Exactly solvable pieces for the SU(6) Heisenberg model on the J₁–J₂ pyrochlore lattice, J = (1, 3/4)

SU(6) spins, each with six colours, sit on the infinite J₁–J₂ pyrochlore lattice. Its 3D cell has four sites (A1 to A4), and A2(0,0,1) is A2 shifted by (0,0,1) cells. Each cell's 36 bonds form two symmetry classes:
class 1, J₁ = 1: A1–A2, A1–A2(0,0,1), A1–A3, A1–A3(1,0,0), A1–A4, A1–A4(0,1,0), A2–A3(1,0,0), A2–A3(0,0,−1), A2–A4(0,1,0), A2–A4(0,0,−1), A3–A4, A3–A4(−1,1,0) (first neighbours, making a connected net)
class 2, J₂ = 3/4: A1–A2(−1,0,0), A1–A2(0,−1,0), A1–A2(1,0,1), A1–A2(0,1,1), A1–A3(0,1,0), A1–A3(0,0,−1), A1–A3(1,−1,0), A1–A3(1,0,1), A1–A4(1,0,0), A1–A4(0,0,−1), A1–A4(−1,1,0), A1–A4(0,1,1), A2–A3, A2–A3(0,1,0), A2–A3(1,0,−1), A2–A3(1,−1,−1), A2–A4, A2–A4(1,0,0), A2–A4(0,1,−1), A2–A4(−1,1,−1), A3–A4(−1,0,0), A3–A4(0,1,0), A3–A4(−1,0,−1), A3–A4(0,1,1) (second neighbours, making a connected net)
H = Σ J Pᵢⱼ counts each bond once, and Pᵢⱼ swaps two sites' colours. Bound the ground-state energy per site, e.

Decimal bounds are rounded outwards (lower ones down, upper ones up). Gaps and percentages come from the printed numbers.

Let pₖ be the mean of ⟨P⟩ over class k. The classes have 3 and 6 bonds per site, so e = 3p₁ + (9/2)p₂. An operator inequality on a small piece, averaged over its symmetry copies, constrains p₁ and p₂ in any state. Minimizing e under such constraints gives a lower bound. A piece's sites are numbered as listed. The sum C of all swaps within a set equals Σ (column − row) over the boxes of its Young diagram, which has at most six rows, and subsets' diagrams combine by the Littlewood–Richardson rule. Diagrams are given by row lengths, in the order of the C terms.

Single bonds allow −1 ≤ p₁, p₂ ≤ 1, so e ≥ −15/2, with the optimum p = (−1, −1).

Stars.
(a) On the six-arm star {A1, A2, A3, A4, A2(0,0,1), A3(1,0,0), A4(0,1,0)}, P₁₂+P₁₃+P₁₄+P₁₅+P₁₆+P₁₇ = C(1…7) − C(2…7) has minimum −5, at [2,1⁵] [2,1⁴] (C = −14, −9), and next −4, for example at [2,2,1³] [2,2,1,1] (C = −9, −5). Its six bonds of class 1 give 6p₁ ≥ −5, which the last optimum's −6 violates.
(b) On the 18-arm star {A1, A2, A3, A4, A2(−1,0,0), A2(0,−1,0), A2(0,0,1), A3(1,0,0), A3(0,1,0), A3(0,0,−1), A4(1,0,0), A4(0,1,0), A4(0,0,−1), A2(1,0,1), A2(0,1,1), A3(1,−1,0), A3(1,0,1), A4(−1,1,0), A4(0,1,1)}, the sum of the 18 swaps = C(1…19) − C(2…19) has minimum −5, at [4³,3,3,1] [4³,3,3] (C = −14, −9), [4⁴,2,1] [4⁴,2] (C = −12, −7), [5,4,3³,1] [5,4,3³] (C = −11, −6) and others, and next −4. Its six class-1 and twelve class-2 bonds give 6p₁ + 12p₂ ≥ −5, which the last optimum's −18 violates.
By (a) and (b), e = (1/8)(6p₁) + (3/8)(6p₁ + 12p₂) ≥ −5/8 − 15/8 = −5/2, now at p = (−5/6, 0).

Simplices gain nothing, as p = (−5/6, 0) still satisfies all 4 inequalities kept for these pieces, which aren't listed here.

Complete multipartite pieces.
(c) On the complete bipartite graph of 2 + 6 sites {A1, A2, A3, A4, A3(0,1,0), A3(0,0,−1), A4(1,0,0), A4(0,0,−1)}, P₁₃+P₁₄+P₁₅+P₁₆+P₁₇+P₁₈+P₂₃+P₂₄+P₂₅+P₂₆+P₂₇+P₂₈ = C(1…8) − C(3…8) − C(1,2) has minimum −8, at [2,2,1⁴] [2,2,1,1] [1,1] (C = −14, −5, −1) and [3,1⁵] [3,1³] [1,1] (C = −12, −3, −1), and next −6, for example at [2³,1,1] [2³] [1,1] (C = −10, −3, −1). Its four class-1 and eight class-2 bonds give 4p₁ + 8p₂ ≥ −8, which the last optimum's −10/3 satisfies.
They gain nothing, as p = (−5/6, 0) still satisfies all 14 inequalities kept for these pieces. The others aren't listed here.

Pieces with weighted inner bonds.
(d) On the triangle {A1, A2, A3}, 2(P₁₂+P₁₃) − P₂₃ = 2C(1…3) − 3C(2,3) has minimum −3, at [1³] [1,1] (C = −3, −1) and [2,1] [2] (C = 0, 1), and next 3, for example at [2,1] [1,1] (C = 0, −1). Its bonds 1–2, 1–3 (class 1) and 2–3 (class 2), counted with their weights, give 4p₁ − p₂ ≥ −3, which the last optimum's −10/3 violates.
By (b) and (d), e = (7/18)(6p₁ + 12p₂) + (1/6)(4p₁ − p₂) ≥ −35/18 − 1/2 = −22/9, now at p = (−41/54, −1/27).

Trial states give upper bounds.
A group of n sites, antisymmetrized in n colours, has P = −1 inside. Between groups of n and m sites with s colours in common, ⟨P⟩ = s/(nm).
Colour {A1, A2, A3(1,0,0), A3(0,0,−1), A4(0,1,0)} with 1,2,3,4,5, {A4, A1(1,−1,0), A3(1,−1,0), A4(1,−1,0), A2(1,−1,1)} with 1,2,3,4,5, {A2(0,0,1)} with 6 and {A1(0,0,2)} with 6, and repeat by (1,0,0), (1,−2,1) and (0,1,1). Then p₁ = (14 × (−1) + 12 × 0 + 10 × 1/5)/36 = −1/3 and p₂ = (4 × (−1) + 24 × 0 + 44 × 1/5)/72 = 1/15, so e ≤ −7/10 = −0.7.
Colour {A1, A3, A4, A1(0,−1,0), A2(0,0,1), A3(1,−1,0)} with 1,2,3,4,5,6 and {A2, A1(0,0,−1), A2(0,0,−1), A4(0,0,−1), A3(1,0,−1), A4(0,1,−1)} with 1,2,3,4,5,6, and repeat by (1,0,0), (1,−2,1) and (0,1,1). Then p₁ = (18 × (−1) + 18 × 1/6)/36 = −5/12 and p₂ = (8 × (−1) + 64 × 1/6)/72 = 1/27, so e ≤ −13/12 < −1.0833.
Random colours have e = 5/4, and the second state gains 7/3 on that.

Each row keeps the pieces above it, except in the last column. Gaps run from the exact fractions above to the −13/12 of the second state, relative to that gain.
pieces added | inequalities kept for these pieces (the strongest for each left side) | e ≥ | gap | e ≥ from these and single bonds
single bonds | 4 | −7.5000 | 275% | −7.5000
stars | 4 | −2.5000 | 61% | −2.5000
simplices | 4 | −2.5000 | 61% | −7.5000
complete multipartite pieces | 14 | −2.5000 | 61% | −4.5000
pieces with weighted inner bonds | 174 | −2.4445 | 58% | −4.7728
The last column also rests on:
  8p₁ + 8p₂ ≥ −8, from equal weights on the complete bipartite graph of 2 + 8 sites {A1, A2, A3, A4, A3(1,0,0), A3(0,1,0), A3(0,0,−1), A4(1,0,0), A4(0,1,0), A4(0,0,−1)}
  7p₁ + 4p₂ ≥ −7, from weights 1 (1–3, 1–4, 1–5, 1–6, 1–7, 1–8, 2–3, 2–4, 2–5, 2–6, 2–7, 2–8) and −1 (1–2) on the 8-site piece {A1, A2, A3, A4, A3(1,0,0), A3(0,0,−1), A4(0,1,0), A4(0,0,−1)}
  3p₁ + 8p₂ ≥ −7, from weights 1 (1–3, 1–4, 1–5, 1–6, 1–7, 1–8, 2–3, 2–4, 2–5, 2–6, 2–7, 2–8) and −1 (1–2) on the 8-site piece {A1, A2, A3, A4, A3(0,1,0), A3(0,0,−1), A4(1,0,0), A4(0,0,−1)}
  for complete multipartite pieces, e = (3/8)(4p₁ + 8p₂) + (3/16)(8p₁ + 8p₂) ≥ −3 − 3/2 = −9/2
  for pieces with weighted inner bonds, e = (21/88)(7p₁ + 4p₂) + (39/88)(3p₁ + 8p₂) ≥ −147/88 − 273/88 = −105/22
Of the inequalities kept in all rows together, 189 aren't printed above, as no bound in the table needs them.

So −2.4445 ≤ e ≤ −1.0833. The second state leaves slack 53/18 in (b) and 35/27 in (d). Multiplied by 7/18 and 1/6, that is 84% and 16% of the gap of 49/36. With e ≤ −13/12, single bonds and the lettered inequalities force p₁ ≥ −0.760; −0.917 ≤ p₂ ≤ 0.223.

Varying J₂ alone also uses:
  12p₂ ≥ −5, from equal weights on the twelve-arm star {A1, A2(−1,0,0), A2(0,−1,0), A3(0,1,0), A3(0,0,−1), A4(1,0,0), A4(0,0,−1), A2(1,0,1), A2(0,1,1), A3(1,−1,0), A3(1,0,1), A4(−1,1,0), A4(0,1,1)}
The bound is then a broken line:
J₂ | optimal p | e ≥
0 to 1 | (−41/54, −1/27) | −41/18 − (2/9)J₂
1 to 2 | (0, −5/12) | −(5/2)J₂